Frustrating spins 1/2 on a 12-site fragment of the face-centred cubic lattice

All 12 sites have spin s = 1/2. H = Σ J Sᵢ·Sⱼ over 23 bonds:
J = 1 on 1–2, 1–6, 1–7, 2–8, 3–8, 4–5, 5–6, 5–10, 5–11, 6–12, 7–8, 7–12, 8–9, 11–12
J = x on 2–3, 2–7, 2–9, 3–9, 4–10, 4–11, 6–7, 6–11, 10–11
As x rises from 0, bound the first point x* at which the ground state's total spin changes.

Bounds are rounded outwards (lower ones down, upper ones up), and the intercepts and slopes of the states' lines are rounded up. Percentages come from the printed bounds.

Write H = A + xB. For x ≤ 0, Lieb–Mattis applies to the sublattices {1,5,8,12} and {2,3,4,6,7,9,10,11}, of spins 4×1/2 = 2 and 8×1/2 = 4, so S = 2. Let E be the lowest energy with S = 2, and F that of the other 6 sectors. Certified diagonalization (<0.1 s) gives, at x = 0:
S | multiplets | energy ≥ | slope ⟨B⟩ ≤
0 | 132 | −4.970 | 1.853
1 | 297 | −5.115 | 1.922
2 | 275 | −5.266 | 2.068
3 | 154 | −3.943 | 2.109
4 | 54 | −2.027 | 2.105
5 | 11 | 0.583 | 2.188
The one sector left out has energy ≥ 3.499.

Split B into solvable pieces, with S(…) summing spins:
  0.5 S(2,3,9)² ≥ 0.5×(1/2)×(3/2) = 0.375; likewise S(4,10,11)²
  0.5 S₆·S(7,11) ≥ −0.5×(1/2)×(1 + 1) = −0.5; likewise S₇·S(2,6)
  0.5 S₂·S₇ ≥ −0.5×(1/2)×(1/2 + 1) = −0.375; likewise S₆·S₁₁
Pairs in several pieces get their full J: 2×0.5 = 1 on 2–7, 6–7 (and pairs equivalent by symmetry). Subtract the squares' s(s+1) terms, 3×0.75 = 2.25. So B ≥ 2×0.375 − 2×0.5 − 2×0.375 − 2.25 = −3.25. By Weyl, F ≥ −5.115 − 3.25x while E's state at x = 0 gives E ≤ −5.265 + 2.068x, so x* ≥ 0.15/5.318 ≥ 0.0282.

E and F are concave, so they lie above their chords and below their states' lines ⟨A⟩ + x⟨B⟩. The spin holds while one of E's lines is under F's chords, and has changed once one of F's lines is under E's chords. A coarse scan first finds the spin changed at x = 0.5, so start there.
x = 0.5: E ≥ −4.28 with line −5.17 + 1.781x, and F ≥ −4.713 (S = 0) with line −4.288 − 0.849x.
  −5.265 + 2.068x minus F's chord is −0.15 at 0 and 0.482 at 0.5, so x* ≥ 0.5×0.15/0.632 ≥ 0.11.
  −4.288 − 0.849x minus E's chord is 0.978 at 0 and −0.4325 at 0.5, so x* ≤ 0.5×0.978/1.4105 ≤ 0.35.
x = 0.2: E ≥ −4.858 with line −5.259 + 2.013x, and F ≥ −4.746 (S = 1) with line −5.089 + 1.721x.
  [0, 0.2] is safe: at worst, at 0.2, −4.856 < −4.746.
  −5.259 + 2.013x minus F's chord is −0.1104 at 0.2 and 0.4605 at 0.5, so x* ≥ 0.2 + 0.3×0.1104/0.5709 ≥ 0.258.
  −4.288 − 0.849x minus E's chord is 0.4002 at 0.2 and −0.4325 at 0.5, so x* ≤ 0.2 + 0.3×0.4002/0.8327 ≤ 0.345.
x = 0.3: E ≥ −4.658 with line −5.248 + 1.968x, and F ≥ −4.587 (S = 1) with line −5.009 + 1.41x.
  [0.2, 0.3] is safe: at worst, at 0.3, −4.657 < −4.587.
  −5.248 + 1.968x minus F's chord is −0.0706 at 0.3 and 0.449 at 0.5, so x* ≥ 0.3 + 0.2×0.0706/0.5196 ≥ 0.327.
  −4.288 − 0.849x minus E's chord is 0.1153 at 0.3 and −0.4325 at 0.5, so x* ≤ 0.3 + 0.2×0.1153/0.5478 ≤ 0.343.
x = 0.35: E ≥ −4.5603 with line −5.2384 + 1.9376x, and F ≥ −4.5859 (S = 0) with line −4.2909 − 0.8425x.
  −5.2384 + 1.9376x minus F's chord is −0.07012 at 0.3 and 0.02566 at 0.35, so x* ≥ 0.3 + 0.05×0.07012/0.09578 ≥ 0.3366.
  −4.2909 − 0.8425x minus E's chord is 0.11435 at 0.3 and −0.025475 at 0.35, so x* ≤ 0.3 + 0.05×0.11435/0.139825 ≤ 0.3409.
x = 0.34: E ≥ −4.5798 with line −5.2407 + 1.9442x, and F ≥ −4.5774 (S = 0) with line −4.291 − 0.8421x.
  [0.3, 0.34] is safe: at worst, at 0.34, −4.579 < −4.578.
  −5.2407 + 1.9442x minus F's chord is −0.002272 at 0.34 and 0.02567 at 0.35, so x* ≥ 0.34 + 0.01×0.002272/0.027942 ≥ 0.3408.

So 0.3408 ≤ x* ≤ 0.3409. The width is 0.029% of the lower end, and Weyl's bound reached 8.3% of that end. To first order in x, S = 1 would cross at (−5.115 + 5.266)/(2.068 − 1.922) ≈ 1.03. Classical spins start to cant near 0.333. Further diagonalization finds a ground state with S = 0 at x = 0.342, 0.5, 1, 1.5, 2, 3, 5 and 10.